Deep tunnelling of SiF₃ in trifluoro(chloromethyl)silane

The SiF₃ group of trifluoro(chloromethyl)silane (SMILES F[Si](F)(F)CCl) turns about its Si–C bond. In cm⁻¹, on 2π-periodic functions,

H = −0.588 d²/dφ² + V, V = 703(1 − cos 3φ)/2 + 4(1 − cos 6φ)/2.

V was fitted to MP2/def2-TZVP energies along a relaxed scan, and F = 0.588 comes from the reduced moment of inertia; the rounded numbers define H.

The ground state, of energy E₀, has period 2π/3. The lowest level whose state gains a phase exp(2πi/3) over that angle lies higher by δ. Bound δ without subtracting two energies. All claims are about this model, not about experiment.

Bounds on E₀, δ and the integrals M and R are rounded outwards (lower ones down, upper ones up), but the tabulated q± and ψ± to the nearest. Ratios, percentages and bounds on δ come from the printed numbers.

Put θ = 3φ, let ψ be the ground state, and write M = ∫ψ² dθ and R = ∫ψ⁻² dθ over one period. Write the other state as fψ, with f(θ + 2π) = exp(2πi/3)f(θ). Then δ = min 5.292∫ψ²|f′|²/∫ψ²|f|². Over any period f changes by √3|f|, so by Cauchy–Schwarz 3|f|² ≤ R∫ψ²|f′|², and δ ≥ 15.876/(MR). Since 4·4 < 703, V rises all the way from θ = 0 to π, and ψ falls. Now try f = 1 + (exp(2πi/3) − 1)t, with t(θ) = R⁻¹∫₀^θ ψ⁻². It has |f|² = 1 − 3t(1 − t), and ψ²t ≤ θ/R up to π, so ∫ψ²|f|² ≥ M − 3π²/R and δ ≤ 15.876/(MR − 3π²).

A rough E₀ is enough. With c = cos θ, exp(5.7c) has local energy 183.5629 − 321.3356c + 167.9371c² ≥ 29.84, which is Barta's lower bound. The state cos^22(θ/2) has ⟨c⟩ = 22/23 and energy 5.292·22²/172 + 703/46 + 4·45/(23·24) ≈ 14.891 + 15.283 + 0.326. So 29.84 ≤ E₀ ≤ 30.51.

Start at the barrier top with ψ = 1, ψ′ = 0, and follow ψ″ = qψ, q = (V − E₀)/5.292, into the well. By Sturm's comparison a larger q makes ψ larger. On 6 steps of 30°, use q₊ = (max V − 29.84)/5.292 or q₋ = (min V − 30.51)/5.292, with values of ψ± at each step's end:

θ | V | q₋ | q₊ | ψ₋ | ψ₊
180° to 150° | 703.0 to 656.9 | 118.4 | 127.2 | 149 | 184
150° to 120° | 656.9 to 530.3 | 94.43 | 118.5 | 25600 | 55800
120° to 90° | 530.3 to 355.5 | 61.41 | 94.56 | 1730000 | 9620000
90° to 60° | 355.5 to 178.8 | 28.01 | 61.54 | 3.43×10⁷ | 6.55×10⁸
60° to 30° | 178.8 to 48.1 | 3.322 | 28.14 | 1.62×10⁸ | 1.30×10¹⁰
30° to 0° | 48.1 to 0.0 | −5.765 | 3.449 | held | 6.20×10¹⁰

The first entries are cosh(10.88π/6) and cosh(11.28π/6). ψ₋ is held constant from the step on which it would turn down, since the true ψ keeps rising. Integrating exactly, M ≤ 2∫ψ₊² ≤ 1.51×10²¹ and R ≤ 2∫ψ₋⁻² ≤ 0.1839, which already proves δ ≥ 5.71×10⁻²⁰ cm⁻¹. The table refines the steps, and its starred rows use 30.486 ≤ E₀ ≤ 30.4861, from 19 plane waves and a Schur complement.

steps | M | R | δ | upper/lower | time
6 | [3.76×10¹⁶, 1.51×10²¹] | [0.1773, 0.1839] | [5.71×10⁻²⁰, 2.39×10⁻¹⁵] | 42000 | 1 ms
20 | [2.29×10¹⁸, 5.52×10¹⁹] | [0.17734, 0.17804] | [1.61×10⁻¹⁸, 3.91×10⁻¹⁷] | 24 | 2 ms
100 | [8.19×10¹⁸, 1.62×10¹⁹] | [0.17739, 0.17755] | [5.51×10⁻¹⁸, 1.10×10⁻¹⁷] | 2.00 | 8 ms
500 | [1.05×10¹⁹, 1.27×10¹⁹] | [0.17741, 0.17752] | [7.04×10⁻¹⁸, 8.53×10⁻¹⁸] | 1.21 | 40 ms
2500 | [1.106×10¹⁹, 1.200×10¹⁹] | [0.177417, 0.177509] | [7.45×10⁻¹⁸, 8.10×10⁻¹⁸] | 1.087 | 200 ms
2500* | [1.108×10¹⁹, 1.137×10¹⁹] | [0.1775027, 0.1775053] | [7.86×10⁻¹⁸, 8.08×10⁻¹⁸] | 1.028 | 200 ms
20000* | [1.1204×10¹⁹, 1.1240×10¹⁹] | [0.17750384, 0.17750418] | [7.957×10⁻¹⁸, 7.983×10⁻¹⁸] | 1.0033 | 1.4 s

At 2500 steps the rough E₀ accounts for 67% of ln(upper/lower). In the end E₀ is known to 0.0001 cm⁻¹ and δ to 2.6×10⁻²⁰, or 0.33% of itself; subtraction would need both levels to 22 digits (uncertified, it gives 7.9699×10⁻¹⁸). Half a tunnelling period of the SiF₃ group in trifluoro(chloromethyl)silane is about 2100000 s. Mathieu's deep-well formula 31.752·√(2/π)·s^(3/4)·exp(−4√s), with s = 703/5.292 ≈ 132.842 and the term 4(1 − cos 6φ)/2 ignored, gives 9.42×10⁻¹⁸, or 1.18 times the lower bound.

Gaps and ratios use the printed bounds unless stated. Intermediate decimals and uncertified values are each rounded from full precision. The final bounds are the row with 20000 steps, and the worked staircase is the first row.